Effective mass along ∇x from the ground state's density, in a face-centred cubic lattice with space group Fd3̄

In the infinite continuum, H = −∇² + (∇²√ρ)/√ρ has ground state √ρ, where

ρ = 1 − 0.1 C₁
C₁ = cos(5x + y + 3z) − cos(5x + y − 3z) + cos(5x − y + 3z) + cos(5x − y − 3z) + cyclic

For small k along ∇x the lowest band is φ|k|². Bound φ = m/m*, which is also a mean-field condensate's superfluid fraction at this density. “+ cyclic” adds the two images, under x → y → z → x, of all the terms before it in its sum.

Bounds and percentage ranges are rounded outwards (lower limits down, upper ones up). Percentages come from the printed numbers.

For periodic u, the state √ρ exp(iκ(x + u)) has energy κ²J, where J = ⟨ρ|∇(x + u)|²⟩ is a mean over the cell. The best u is exact to order κ², so φ = min J. Subdividing the cell proves 0.15 ≤ ρ ≤ 1.85, so φ ≥ 0.15. By Cauchy–Schwarz, any conserved current also gives a lower bound. A uniform one gives φ ≥ 1/⟨1/ρ⟩ ≥ 0.92, and straight streamlines (Leggett) the mean of each line's harmonic mean, φ ≥ 0.92. At fixed x, ρ averages to 1, so no u(x) improves on φ ≤ 1.

Any u has a residual r = ∇·ρ∇(x + u), and correcting it would lower J by exactly ⟨r (−∇·ρ∇)⁻¹ r⟩. Replacing ρ there by its extremes puts the minimum between J − R/0.15 and J − R/1.85, where R = ⟨r (−∇²)⁻¹ r⟩. These 36 waves are needed, with −∇²f = tf:

wave | t | mean square
f₁ = cos(5x + y) sin 3z + sin(5x − y) cos 3z | 35 | 1/2
f₂ = sin(3x + 5y) cos z + cos(3x − 5y) sin z | 35 | 1/2
f₃ = sin(x + 3y) cos 5z − cos(x − 3y) sin 5z | 35 | 1/2
f₄ = sin 4x sin 2y sin 2z | 24 | 1/8
f₅ = cos 2x cos 4y sin 2z | 24 | 1/8
f₆ = cos 2x sin 2y cos 4z | 24 | 1/8
f₇ = cos 4x sin 4y cos 2z | 36 | 1/8
f₈ = cos 4x cos 2y sin 4z | 36 | 1/8
f₉ = sin 2x sin 4y sin 4z | 36 | 1/8
f₁₀ = cos 6x sin 2z | 40 | 1/4
f₁₁ = cos 2x sin 6y | 40 | 1/4
f₁₂ = sin 6x cos 2y cos 2z | 44 | 1/8
f₁₃ = sin 2x cos 6y cos 2z | 44 | 1/8
f₁₄ = sin 2x cos 2y cos 6z | 44 | 1/8
f₁₅ = cos 6x cos 4y sin 2z | 56 | 1/8
f₁₆ = sin 4x sin 2y sin 6z | 56 | 1/8
f₁₇ = cos 2x sin 6y cos 4z | 56 | 1/8
f₁₈ = cos 8x sin 4y cos 2z | 84 | 1/8
f₁₉ = cos 4x cos 2y sin 8z | 84 | 1/8
f₂₀ = sin 2x sin 8y sin 4z | 84 | 1/8
f₂₁ = sin 8x cos 4y cos 4z | 96 | 1/8
f₂₂ = sin 4x cos 8y cos 4z | 96 | 1/8
f₂₃ = sin 4x cos 4y cos 8z | 96 | 1/8
f₂₄ = cos 10x sin 2y | 104 | 1/4
f₂₅ = sin 8x sin 6y sin 2z | 104 | 1/8
f₂₆ = cos 6x sin 2y cos 8z | 104 | 1/8
f₂₇ = cos 2x cos 8y sin 6z | 104 | 1/8
f₂₈ = cos 2x sin 10z | 104 | 1/4
f₂₉ = cos 8x cos 6y sin 4z | 116 | 1/8
f₃₀ = sin 6x sin 4y sin 8z | 116 | 1/8
f₃₁ = cos 4x sin 8y cos 6z | 116 | 1/8
f₃₂ = cos 10x sin 6z | 136 | 1/4
f₃₃ = cos 6x sin 10y | 136 | 1/4
f₃₄ = sin 10x cos 2y cos 6z | 140 | 1/8
f₃₅ = sin 6x cos 10y cos 2z | 140 | 1/8
f₃₆ = sin 2x cos 6y cos 10z | 140 | 1/8

∇x·∇C₁ = −10 f₁ − 6 f₂ − 2 f₃. So u = 0 has r = f₁ + 0.6 f₂ + 0.2 f₃ and R = 1²×(1/2)/35 + 0.6²×(1/2)/35 + 0.2²×(1/2)/35 ≈ 0.02000, giving 0.866 ≤ φ ≤ 0.990, which gains nothing from below. Next vary u in f₁, f₂ and f₃.

−∇·(C₁∇f₁) = −12 f₄ + 12 f₅ − 18 f₇ + 18 f₉ + 22 f₁₂ + 22 f₁₃ − 28 f₁₅ − 28 f₁₇ + 42 f₁₈ + 42 f₁₉ + 48 f₂₁ + 48 f₂₃ − 52 f₂₄ − 52 f₂₅ + 52 f₂₆ + 58 f₂₉ − 58 f₃₀ + 68 f₃₂ + 70 f₃₄
−∇·(C₁∇f₂) = −12 f₅ + 12 f₆ − 18 f₈ − 18 f₉ + 20 f₁₀ − 22 f₁₃ + 22 f₁₄ + 28 f₁₆ + 28 f₁₇ + 42 f₁₈ − 42 f₂₀ + 48 f₂₁ + 48 f₂₂ − 52 f₂₅ + 52 f₂₇ + 58 f₂₉ + 58 f₃₁ + 68 f₃₃ + 70 f₃₅
−∇·(C₁∇f₃) = 12 f₄ − 12 f₆ + 18 f₇ − 18 f₈ + 20 f₁₁ + 22 f₁₂ − 22 f₁₄ − 28 f₁₅ + 28 f₁₆ − 42 f₁₉ + 42 f₂₀ + 48 f₂₂ − 48 f₂₃ + 52 f₂₆ − 52 f₂₇ − 52 f₂₈ − 58 f₃₀ + 58 f₃₁ + 70 f₃₆

With coefficients c₁, c₂ and c₃, J = 1 − c₁ − 0.6 c₂ − 0.2 c₃ + 17.5 c₁² + 17.5 c₂² + 17.5 c₃². Near its minimum, u = 0.029 f₁ + 0.017 f₂ + 0.006 f₃ has J ≈ 0.98001 and
r = −0.015 f₁ + 0.005 f₂ − 0.01 f₃ − 0.0276 f₄ + 0.0144 f₅ + 0.0132 f₆ − 0.0414 f₇ − 0.0414 f₈ + 0.0216 f₉ + 0.034 f₁₀ + 0.012 f₁₁ + 0.077 f₁₂ + 0.0264 f₁₃ + 0.0242 f₁₄ − 0.098 f₁₅ + 0.0644 f₁₆ − 0.0336 f₁₇ + 0.1932 f₁₈ + 0.0966 f₁₉ − 0.0462 f₂₀ + 0.2208 f₂₁ + 0.1104 f₂₂ + 0.1104 f₂₃ − 0.1508 f₂₄ − 0.2392 f₂₅ + 0.182 f₂₆ + 0.0572 f₂₇ − 0.0312 f₂₈ + 0.2668 f₂₉ − 0.203 f₃₀ + 0.1334 f₃₁ + 0.1972 f₃₂ + 0.1156 f₃₃ + 0.203 f₃₄ + 0.119 f₃₅ + 0.042 f₃₆.
Then R ≈ 0.000711 (its largest parts being 11% from f₂₉, 10% from f₃₂ and 9.7% from f₂₅), so 0.9752 ≤ φ ≤ 0.9797. The best u has the symmetry of ∇x·∇ρ, and all such waves up to a cutoff give:

symmetrized waves in u | J ≤ | φ ≥ | φ ≤ | width/(1 − φ) | time
28 with t ≤ 35 | 0.9800 | 0.9754 | 0.9797 | 21% | 5 ms
65 with t ≤ 59 | 0.9800 | 0.9757 | 0.9796 | 19% | 5 ms
150 with t ≤ 107 | 0.9796 | 0.9774 | 0.9795 | 10% | 5 ms
298 with t ≤ 171 | 0.97926 | 0.97905 | 0.97924 | 0.92% | 9 ms

So 1.02120 ≤ m*/m ≤ 1.02140. The table's percentages take 1 − φ as 0.02076. Second order in ρ − 1 gives 1 − 0.02000, which is provably too high, by 3.6% to 4.6% of 1 − φ.

Changing the modulation gives:

ρ | second order | certified φ
1 − 0.05 C₁ | 0.9950 | [0.9949, 0.9950]